Young-diagram inequalities for the SU(3) triangular tube

For each n ∈ ℤ, the sites aₙ, bₙ and cₙ have three states (colours), P swaps two sites, and

H = Σₙ [2 [P(aₙ, aₙ₊₁) + P(bₙ, bₙ₊₁) + P(cₙ, cₙ₊₁)] + P(aₙ, bₙ) + P(bₙ, cₙ) + P(aₙ, cₙ)].

Bound the ground-state energy per cell, e, in exact rationals.

Bounds are rounded outwards (lower ones down, upper ones up), but values after ≈ are rounded to the nearest. The gap and percentages come from the printed bounds.

Averaged over n, let x = ⟨P(aₙ, aₙ₊₁) + P(bₙ, bₙ₊₁) + P(cₙ, cₙ₊₁)⟩/3 and y = ⟨P(aₙ, bₙ) + P(aₙ, cₙ) + P(bₙ, cₙ)⟩/3, so that e = 6x + 3y. A block here is two groups of sites, with one coupling inside each and one between them. The sum P(A) of all swaps in a group equals Σ(column − row) over the boxes of its Young diagram, which has at most three rows and is written by row lengths. The swaps across are P(A; B) = P(A ∪ B) − P(A) − P(B), and α⊗β → γ gives the diagrams of A, B and A ∪ B. A block's lowest level, averaged over its images under the lattice's symmetries, is a linear inequality on the means, and a linear program combines these.

Single bonds give x ≥ −1 and y ≥ −1, so e ≥ −6 − 3 = −9. Such blocks of three gain nothing in x and y alone.

Blocks of four sites:
- P(a₁, b₂; b₁, a₂) is least for [11]⊗[2] → [211], at −2 + 1 − 1 = −2, tied with [2]⊗[11] → [211] and [2]⊗[2] → [22], so x + y ≥ −1 (the last optimum had −2).
Then e = 3x + 3(x + y) ≥ −3 − 3 = −6. An optimal point is x = −1, y = 0. Such blocks of five or six gain nothing in x and y alone.

All two-group blocks of up to six among seven consecutive sites (ordered a₁, b₁, c₁, a₂, …), with 5 unknowns, stay at −6.

From above, take products of antisymmetrized blocks. A swap is −1 inside one, and between blocks its mean is the chance of equal colours. Periods of 1, 2, 3 and 4 cells were searched.
- Single sites, repeated every two cells: give colour 1 to a₁, c₂, colour 2 to b₁, a₂ and colour 3 to c₁, b₂. Then x = 0 and y = 0, so e ≤ 0.
- Pairs, repeated every three cells: antisymmetrize a₂a₃ in colours {1, 2}, b₂b₃ in colours {2, 3} and c₂c₃ in colours {1, 3}; give colour 1 to b₁, colour 2 to c₁ and colour 3 to a₁. Then x = (6×0 − 3×1)/9 = −1/3 and y = (3×0 + 6×1/4)/9 = 1/6, so e ≤ −3/2 = −1.5.
- Up to three sites, repeated every three cells: antisymmetrize a₁a₂a₃ in a singlet, b₁b₂b₃ in a singlet and c₁c₂c₃ in a singlet. Then x = (−6×1 + 3×1/3)/9 = −5/9 and y = 1/3, so e ≤ −7/3 ≈ −2.3333.

Numerically, weighted clusters of 9 sites certify e ≥ −5.312 (3 s for the best cluster tried), and a matrix-product state of bond dimension 32 certifies e ≤ −3.422 (5 s). The gap between the rational bounds −6 and −7/3 is 3.67, about 57% of the best upper bound's depth below the infinite-temperature energy of 3.

The matrix-product state has x = −0.583 and y = 0.025 (uncertified).

With coupling J on the y bonds, e = 6x + 3Jy. The inequalities above give:

J | optimal x, y | e ≥
0 to 2 | −1, 0 | −6
2 to 8 | 0, −1 | −3J